A moment hierarchy for spins 3/2 on a 10-site fragment of the face-centred cubic lattice

All 10 sites have spin s = 3/2. H = Σ J Sᵢ·Sⱼ over 16 bonds:
J = 1 on 1–2, 1–3, 1–4, 1–5, 2–4, 2–6, 3–5, 3–7, 4–8, 5–9, 6–8, 6–10, 7–9, 7–10, 8–10, 9–10
It has 1,048,576 states and 16 site symmetries. Enclose its ground-state energy E₀.

Bounds are rounded outwards (lower ones down, upper ones up). Gaps and percentages come from the printed bounds.

Luttinger–Tisza. The matrix J has det(x − J) = x³(x + 2)³(x − 2)²(x² − 2x − 4). Its lowest eigenvalue is −2 (3-fold), so J + μ ⪰ 0 for μ = 2. Then H + ½Σ μSᵢ² is a sum of squares, and E₀ ≥ −½Σ μ s(s+1) = −½(10×2×3.75) ≥ −37.500. With s² instead, unentangled states have ⟨H⟩ ≥ −22.500.

Or split H into solvable pieces and their symmetry images, and add up the minima. S(A) sums the spins on the sites A:
  0.5 S(1,2,4)² ≥ 0.5×(1/2)×(3/2) = 0.375; likewise S(1,3,5)², S(6,8,10)² and S(7,9,10)²
  S₂·S₆ ≥ −(3/2)×(3/2 + 1) = −3.75; likewise S₃·S₇, S₄·S₈ and S₅·S₉
Subtract the squares' s(s+1) terms, 6×3.75 = 22.5. So E₀ ≥ 4×0.375 − 4×3.75 − 22.5 = −36. Luttinger–Tisza's optimum would make 0.5 S(1,2,4)² ≈ 0.00, below its minimum.

From above, couple spins of sizes a and b to c (a ⊗ b → c), step by step. In a coupled state Sᵢ acts as gᵢS(A) (projection theorem), with g = 1 at first. Joining A to B adds the energy K times the product S(A)·S(B), where K = Σ J gᵢgⱼ over the bonds between them:
  Align S(3,9) to 3: g = 1/2.
  S(3,9) with S₇, 3 ⊗ 3/2 → 3/2: product (3.75 − 12 − 3.75)/2 = −6, K = 2×1×(1/2) = 1, energy −6; g scales by (12 − 6)/3.75 = 8/5 and −3/5.
  S(3,7,9) with S₅, 3/2 ⊗ 3/2 → 1: product (2 − 3.75 − 3.75)/2 = −2.75, K = 2×1×(4/5) = 1.6, energy −4.4; g scales by 1/2 and 1/2.
  S₁ with S(3,5,7,9), 3/2 ⊗ 1 → 1/2: product (0.75 − 3.75 − 2)/2 = −2.5, K = 1×(2/5) + 1×(1/2) = 0.9, energy −2.25; g scales by (3.75 − 2.5)/0.75 = 5/3 and −2/3.
  S(1,3,5,7,9) with S₂, 1/2 ⊗ 3/2 → 1: product (2 − 0.75 − 3.75)/2 = −1.25, K = 1×(5/3) = 5/3, energy −25/12; g scales by (0.75 − 1.25)/2 = −1/4 and 5/4.
  S₈ with S₁₀, 3/2 ⊗ 3/2 → 2: product (6 − 3.75 − 3.75)/2 = −0.75, K = 1, energy −0.75; g scales by 1/2 and 1/2.
  S(1,2,3,5,7,9) with S(8,10), 1 ⊗ 2 → 3: product (12 − 2 − 6)/2 = 2, K = 1×(−1/20)×(1/2) + 1×(1/15)×(1/2) = 1/120, energy 1/60; g scales by (2 + 2)/12 = 1/3 and 2/3.
  S(1,2,3,5,7,8,9,10) with S₄, 3 ⊗ 3/2 → 3/2: product (3.75 − 12 − 3.75)/2 = −6, K = 1×(−5/36) + 1×(5/12) + 1×(1/3) = 11/18, energy −11/3; g scales by (12 − 6)/3.75 = 8/5 and −3/5.
  S(1…5,7,8,9,10) with S₆, 3/2 ⊗ 3/2 → 0: product (0 − 3.75 − 3.75)/2 = −3.75, K = 1×(2/3) + 2×1×(8/15) = 26/15, energy −6.5.
So E₀ ≤ −6 − 4.4 − 2.25 − 25/12 − 0.75 + 1/60 − 11/3 − 6.5 = −769/30, with S = 0.

Matrix-product states of spin 0 keeping 10, 30 and 72 multiplets (0.7 s) certify E₀ ≤ −29.514, −29.516 and −29.516. From below, minimize ⟨H⟩ over moments that obey ⟨O†O⟩ ≥ 0 for O in a growing span of operators, and two commutator conditions that any ground state meets. Quadratics are Sᵢ·Sⱼ, Sᵢ×Sⱼ and the symmetric traceless tensors SᵢᵃSⱼᵇ (also with i = j). Gaps are relative to the best trial energy, −29.516:
  the identity and the 10 spins, which is Luttinger–Tisza with the best μ (8 moments, <0.1 s): E₀ ≥ −37.500, gap 27%
  + quadratics on the 16 bonds (67 moments, <0.1 s): E₀ ≥ −30.830, gap 4.5%
  + quadratics on 36 pairs within distance 2 (113 moments, 0.1 s): E₀ ≥ −30.556, gap 3.5%
  + quadratics on all 45 pairs (114 moments, 0.2 s): E₀ ≥ −30.477, gap 3.3%
  + ⟨[H, Sᵢ·Sⱼ×Sₖ]⟩ = 0 (114 moments, <0.1 s): E₀ ≥ −30.471, gap 3.2%
  + ⟨[O†, [H, O]]⟩ ≥ 0 (114 moments, 0.5 s): E₀ ≥ −30.229, gap 2.4%
  + Sᵢ(Sⱼ·Sₖ) and Sᵢ·Sⱼ×Sₖ on connected sites (514 moments, 0.7 s): E₀ ≥ −29.658, gap 0.48%
So −2.9658 ≤ E₀/10 ≤ −2.9516. Entanglement gains at least −22.5 + 29.516 = 7.016, and the enclosure's width, 0.142, is 2.0% of that.

The quadratics gain 7.023 in reaching −30.477. That bound falls to −30.991 (7% of the gain lost) without Sᵢ·Sⱼ, falls to −35.232 (68% of the gain lost) without Sᵢ×Sⱼ and falls to −30.582 (1% of the gain lost) without the tensors.

Uncertified mean ⟨Sᵢ·Sⱼ⟩ in the last relaxation (trial state in brackets), for 37 of the 45 pairs:
  distance 1: −1.45 (−1.44) on 8 pairs like 1–2, −1.50 (−1.46) on 4 pairs like 2–4, −3.02 (−3.04) on 4 pairs like 2–6
  distance 2: 1.01 (1.06) on 8 pairs like 1–6, 0.50 (0.51) on 8 pairs like 2–3, 1.18 (1.14) on 4 pairs like 2–8
  distance 3: −2.00 (−2.24) on 1–10
The pieces' gap of 22% arises as the trial state's unrounded correlations give 0.5 S(1,2,4)² ≈ 1.29 against 0.375 and S₂·S₆ ≈ −3.04 against −3.75.

With ⟨H⟩ at most the trial energy, quadratics and commutators certify that in any ground state ⟨Sᵢ·Sⱼ⟩, averaged over the 8 pairs like 1–2, is in [−1.84, −1.13], out of [−3.75, 2.25]. Likewise S(S+1) ≤ 3.1, so the total spin is at most 1.